Choosing moments to bound the energy of an 11-site piece of the triangular lattice in the extended Hubbard model

The sites, with one orbital each, lie on a triangular grid:

   1   2   3   4
 5   6       7   8
           9  10
        11

The 16 nearest-neighbour bonds are 1–2–3–4, 5–6, 7–8, 9–10, 1–5, 1–6, 2–6, 3–7, 4–7, 4–8, 7–9, 7–10, 8–10 and 9–11. The Hamiltonian is H = −t Σ hᵢⱼ + U Σ nᵢ↑nᵢ↓ + V Σ (nᵢ − 1)(nⱼ − 1), where hᵢⱼ = Σσ (c†ᵢσ cⱼσ + h.c.) hops along a bond. Here t = −1, U = 2 and V = 0.5 on the bonds, so energies are in units of |t|.

E₀ is the lowest energy of this finite lattice model with 10 electrons. Which of 10 families of constraints raise a lower bound on it most cheaply?

Bounds are rounded outwards (lower ones down, upper ones up). Unless stated otherwise, gaps and percentages come from the printed numbers.

The one-electron levels are −2.097, −1.695, −1.537, −1.142, −1, −0.424, 0, 0.663, 1.323, 2.609 and 3.299, so 10 free electrons close a shell below a gap of 0.576, at a total of −14.94. With the interaction, the best determinant found, which breaks spin symmetry with |n↑ − n↓| up to 0.15, gives E₀ ≤ −11.083, and a Lanczos vector of spin 0 over 213,444 determinants gives E₀ ≤ −11.546. Their difference, 0.463, serves as the correlation energy.

A ground state makes the matrix ⟨A†B⟩ positive semidefinite for A, B in any list of operators, and has ⟨A†(Σnᵢ − 10)⟩ = 0, so the least ⟨H⟩ under these conditions is a lower bound. The first list has 1, cᵢσ, nᵢ, nᵢ↑nᵢ↓, cᵢ↑cᵢ↓, the spins Sᵢ and their adjoints. Averaging over spin rotations and the symmetry (1↔6) leaves 341 unknown moments, and the bound is −14.711. No state has the optimal moments found. They make site 7 empty, single and double with probabilities p₀ = 0.000, p₁ = 0.991 and p₂ = 0.009, for which Cauchy–Schwarz limits √(⟨h₃₇⟩² + ⟨h₄₇⟩² + ⟨h₇₈⟩² + ⟨h₇₉⟩² + ⟨h₇,₁₀⟩²) to √(8p₁)(√p₀ + √p₂) = 0.27, yet they have √(0.978² + 0.696² + 0.372² + 0.812² + 0.890²) = 1.74.

At site 1 the equations of motion are
  [c₁↑, H] = c₂↑ + c₅↑ + c₆↑ + 2n₁↓c₁↑ + φc₁↑,
  [n₁↓c₁↑, H] = 2n₁↓c₁↑ + φn₁↓c₁↑ + (n₁↓c₂↑ − S⁻₁c₂↓ + c†₂↓c₁↑c₁↓) + (n₁↓c₅↑ − S⁻₁c₅↓ + c†₅↓c₁↑c₁↓) + (n₁↓c₆↑ − S⁻₁c₆↓ + c†₆↓c₁↑c₁↓),
where φ = 0.5(n₂ − 1) + 0.5(n₅ − 1) + 0.5(n₆ − 1) is the potential of the other sites.
They suggest some of these 10 candidates, each taken together with adjoints, spin-rotated images and i ↔ j:
- Hubbard operators: nᵢ↓cᵢ↑ on the 11 sites
- bond hops: c†ᵢσ cⱼσ′ on the 16 bonds
- spin-dressed electrons: Sᶻᵢcⱼ↑ + S⁻ᵢcⱼ↓ on the 16 bonds
- pair-dressed holes: c†ⱼ↓cᵢ↑cᵢ↓ on the 16 bonds
- spin-3/2 operators: S⁺ᵢcⱼ↓ on the 16 bonds
- exchange operators: Sᵢ·Sⱼ on the 16 bonds
- distant spin dressings: Sᶻᵢcₖ↑ + S⁻ᵢcₖ↓ on the 13 pairs i, k two bonds apart
- distant charge dressings: nᵢcₖ↑ on the 13 pairs i, k two bonds apart
- two-site density matrices: ρ ⪰ 0 on the 16 bonds
- three-site density matrices: ρ ⪰ 0 on the 23 connected triples

Each round tries every candidate left. The table gives the share of the remaining gap that it closes, and in brackets the moments that it adds. Of those that close at least 2% and a third of the round's largest share, the best per added moment is kept. A row ends when its family is kept, and too large means over 3500 moments. Nothing tried in round 6 reaches 2%, so we stop there. Figures for sets whose bounds aren't printed use unrounded values.

candidate | round 1 | round 2 | round 3 | round 4 | round 5 | round 6
Hubbard operators | 48% (137)
bond hops | 74% (656) | 59% (629)
spin-dressed electrons | 0% (585) | 19% (735) | 32% (658) | 29% (658)
pair-dressed holes | 21% (542) | 10% (736) | 9% (658) | 9% (658) | 17% (1118) | too large
spin-3/2 operators | 0% (441) | 0% (413) | 1% (336) | 0.5% (336) | 1% (216) | 0.2% (216)
exchange operators | 0% (308) | 0% (308) | 3% (494) | 1% (494) | 2% (418) | 1% (359)
distant spin dressings | 0% (476) | 5% (628) | 14% (560) | 15% (560) | 16% (1010) | too large
distant charge dressings | 7% (472) | 42% (624) | 15% (556) | 17% (556) | 27% (1077)
two-site density matrices | 21% (41) | 17% (0) | 11% (0)
three-site density matrices | 51% (1453) | 45% (1376) | 31% (1177) | 22% (1177) | 17% (1011) | too large

round | added | moments | largest block | seconds for the kept set | E₀ ≥ | gap/correlation energy
1 | Hubbard operators | 478 | 20 | 0.1 | −13.182 | 353%
2 | bond hops | 1107 | 47 | 1 | −12.219 | 145%
3 | two-site density matrices | 1107 | 47 | 1 | −12.146 | 130%
4 | spin-dressed electrons | 1765 | 47 | 2.7 | −11.970 | 92%
5 | distant charge dressings | 2842 | 71 | 8.9 | −11.856 | 67%

The distant charge dressings work together with the Hubbard operators: they raise the bound by 0.233 in round 1, but by 0.693 in round 2. Once the bond hops are in, the gain from distant charge dressings falls from 0.693 to 0.101. Leaving one family out of the final set multiplies its gap by 1.85 (Hubbard operators), 1.65 (bond hops), 1.07 (two-site density matrices), 1.62 (spin-dressed electrons) and 1.37 (distant charge dressings).

Here are some uncertified moments of the optima found, beside the symmetry-averaged trial state's. Some spin correlations are left out.

moment | round 1 | round 2 | round 5 | trial state
⟨n₁⟩ | 1.068 | 1.032 | 1.081 | 1.280
⟨n₂⟩ | 0.798 | 0.815 | 0.795 | 0.748
⟨n₃⟩ | 0.869 | 0.882 | 0.879 | 0.824
⟨n₄⟩ | 0.905 | 0.903 | 0.886 | 0.861
⟨n₅⟩ | 0.791 | 0.794 | 0.776 | 0.671
⟨n₁↑n₁↓⟩ | 0.162 | 0.159 | 0.218 | 0.377
⟨n₂↑n₂↓⟩ | 0.102 | 0.098 | 0.107 | 0.089
⟨n₃↑n₃↓⟩ | 0.149 | 0.135 | 0.142 | 0.126
⟨n₄↑n₄↓⟩ | 0.120 | 0.110 | 0.128 | 0.136
⟨n₅↑n₅↓⟩ | 0.061 | 0.059 | 0.061 | 0.045
⟨h₁₂⟩ | −0.824 | −0.794 | −0.799 | −0.815
⟨h₁₅⟩ | −0.932 | −0.914 | −0.890 | −0.822
⟨h₁₆⟩ | −0.859 | −0.760 | −0.875 | −1.401
⟨h₂₃⟩ | −1.048 | −1.079 | −1.048 | −0.907
⟨h₃₄⟩ | −0.856 | −0.817 | −0.825 | −0.748
⟨S₁·S₂⟩ | – | – | −0.088 | −0.072
⟨S₁·S₅⟩ | – | – | −0.128 | −0.066
⟨S₁·S₆⟩ | – | – | −0.100 | −0.240
⟨S₂·S₃⟩ | – | – | −0.151 | −0.109

The mean occupations per one-electron orbital, each rounded on its own, are:

level | round 1 | round 2 | round 5 | trial state
−2.097 | 1.988 | 1.976 | 1.960 | 1.957
−1.695 | 1.971 | 1.946 | 1.939 | 1.934
−1.537 | 1.933 | 1.928 | 1.929 | 1.952
−1.142 | 1.878 | 1.851 | 1.858 | 1.848
−1.000 | 1.498 | 1.412 | 1.518 | 1.981
−0.424 | 0.578 | 0.653 | 0.576 | 0.167
0.000 | 0.131 | 0.159 | 0.123 | 0.071
0.663 | 0.011 | 0.018 | 0.037 | 0.041
1.323 | 0.004 | 0.022 | 0.026 | 0.024
2.609 | 0.004 | 0.024 | 0.024 | 0.018
3.299 | 0.003 | 0.011 | 0.011 | 0.009

With the multipliers checked in interval arithmetic, the families kept give −11.856 ≤ E₀ ≤ −11.546. For other values of V, here is the bracket with the first list and Hubbard operators, and the share of it that one more family closes. Families that would need 1800 moments or more in the original model are left out.

V | 0 | 0.25 | 1 | 2
E₀ ≤ | −10.699 | −11.090 | −12.610 | −16.082
E₀ ≥ | −11.647 | −12.367 | −15.227 | −21.310
bond hops | 21% | 45% | 74% | 69%
spin-dressed electrons | 62% | 35% | 4% | 4%
pair-dressed holes | 11% | 12% | 6% | 7%
spin-3/2 operators | 0% | 0% | 0% | 0%
exchange operators | 0% | 0% | 0% | 0%
distant spin dressings | 14% | 8% | 1% | 1%
distant charge dressings | 4% | 27% | 62% | 59%
two-site density matrices | 15% | 18% | 14% | 12%